Sum-rule bounds on the π polarizability of isocyanuric acid

Isocyanuric acid, C₃H₃N₃O₃, is the planar ring NH–C(O)–NH–C(O)–NH–C(O), numbered 1 to 6 in that order, with O7 on C2, O8 on C4 and O9 on C6. The ring atoms lie on a circle in the yz plane, with z pointing from its centre to N1 and numbers increasing from +z towards +y, and outside bonds are radial. Its bonds, and their symmetric copies, are N1–C2 = 1.39, C2–O7 = 1.21 and N–H = 1.01 Å. Ĥ is the Coulomb Hamiltonian of 12 π electrons (54 more are frozen) in 9 orbitals: π₁² π₂² π₃² π₄² π₅² π₆² of Hartree–Fock (RHF) in cc-pVDZ, and the 3 virtual π combinations closest to the STO-3G space. Its rounded integrals define a finite-basis problem, not the continuum one. Energies are in Eh, with totals counted from E(RHF) = −503.417 Eh. The Fock levels are π₁ −0.710, π₂ −0.612, π₃ −0.612, π₄ −0.463, π₅ −0.463, π₆ −0.445, π₇ 0.215, π₈ 0.215 and π₉ 0.343. Percentages are uncertified weights of vectors in excitations i → a of the RHF determinant (only the largest are listed).

ψ is the lowest of 1292 ¹A₁ states (in C₂v). An excited state n, at ω above it, has strength s = |⟨n|Z|ψ⟩|², where Z sums the electrons' coordinates. Bound α_zz = 2Σs/ω in atomic units, from the sums m_k = Σsωᵏ, which are expectation values in ψ, and a sharp floor under ω. Bounds are rounded outwards. Widths are taken from the printed bounds; other table entries, intermediate steps and diagnostics use unrounded values.

Z takes ψ into 1291 excited ¹A₁ states, as 34% π₆ → π₈, 25% π₄ → π₇ and 25% π₅ → π₈. The lowest (53% π₆ → π₈) has ω ≥ Δ = 0.405. Both ψ and Δ come from an untimed diagonalization, and are then verified. The sums are m₀ = 5.31649, m₁ = 2.26446, m₂ = 0.999308 and m₃ = 0.473143. Putting every ω at Δ gives Unsöld's α_zz ≤ 2m₀/Δ = 10.633/0.405 ≈ 26.3. The mean is a₁ = m₁/m₀ = 0.42593, so by convexity α_zz ≥ 10.633/0.42593 ≈ 24.96. With the variance b₁² = m₂/m₀ − a₁² ≈ 0.00655, the worst case is a 2×2 matrix with elements a₁, b₁ and a* that has one level at Δ. That needs a* = 0.405 + 0.00655/(0.42593 − 0.405) ≈ 0.718, so α_zz ≤ 10.633/(0.42593 − 0.00655/0.7177) ≈ 25.52. From m₃ the true element is a₂ ≈ 0.9390, and 10.633/(0.42593 − 0.00655/0.9390) ≈ 25.379 is a lower bound again. In general the sums through m_2k fix k Lanczos steps, and α_zz = 2m₀/(a₁ − b₁²/(a₂ − b₂²/…)). As the derivatives of 1/ω alternate in sign, this is too low when cut off after a_k (Gauss), and too high when closed by the a* that puts a pole at Δ (Radau):
k | a_k | b_k | a* | α_zz ≥ | ≤ | width/middle
1 | 0.4259 | 0.08091 | 0.7177 | 24.96 | 25.52 | 2.2%
2 | 0.9390 | 0.3217 | 0.8726 | 25.379 | 25.441 | 0.24%
3 | 1.116 | 0.3331 | 0.8602 | 25.4257 | 25.4326 | 0.027%

The 3 steps take 4 ms. At k = 2, Gauss puts the rounded strengths 5.193 at 0.413 and 0.123 at 0.952, and Radau 4.839 at 0.405, 0.448 at 0.599 and 0.030 at 1.234. The uncertified spectrum's main lines are 4.64 at 0.406 (53% π₆ → π₈), 0.286 at 0.435 (27% π₆ → π₈) and 0.139 at 0.542 (76% π₅ → π₉). Radau's pole at Δ gives 94% of its bound, and the real level 90% of α_zz. The upper side has 16% of the unrounded slack. The oscillator strengths sum to 2m₁ = 4.53, against 12 active electrons.

At a frequency ν < 0.405, 2/ω becomes 1/(ω − ν) + 1/(ω + ν). At k = 3, the ν² coefficient of α_zz lies in [149.08, 149.55], and α_zz(ν) in:
ν | k = 1 | k = 2 | k = 3
0.12 | [27.11, 27.91] | [27.69, 27.81] | [27.773, 27.790]
0.24 | [36.5, 39.0] | [38.16, 38.67] | [38.49, 38.61]
0.36 | [87.4, 118.5] | [104, 117] | [110.7, 115.5]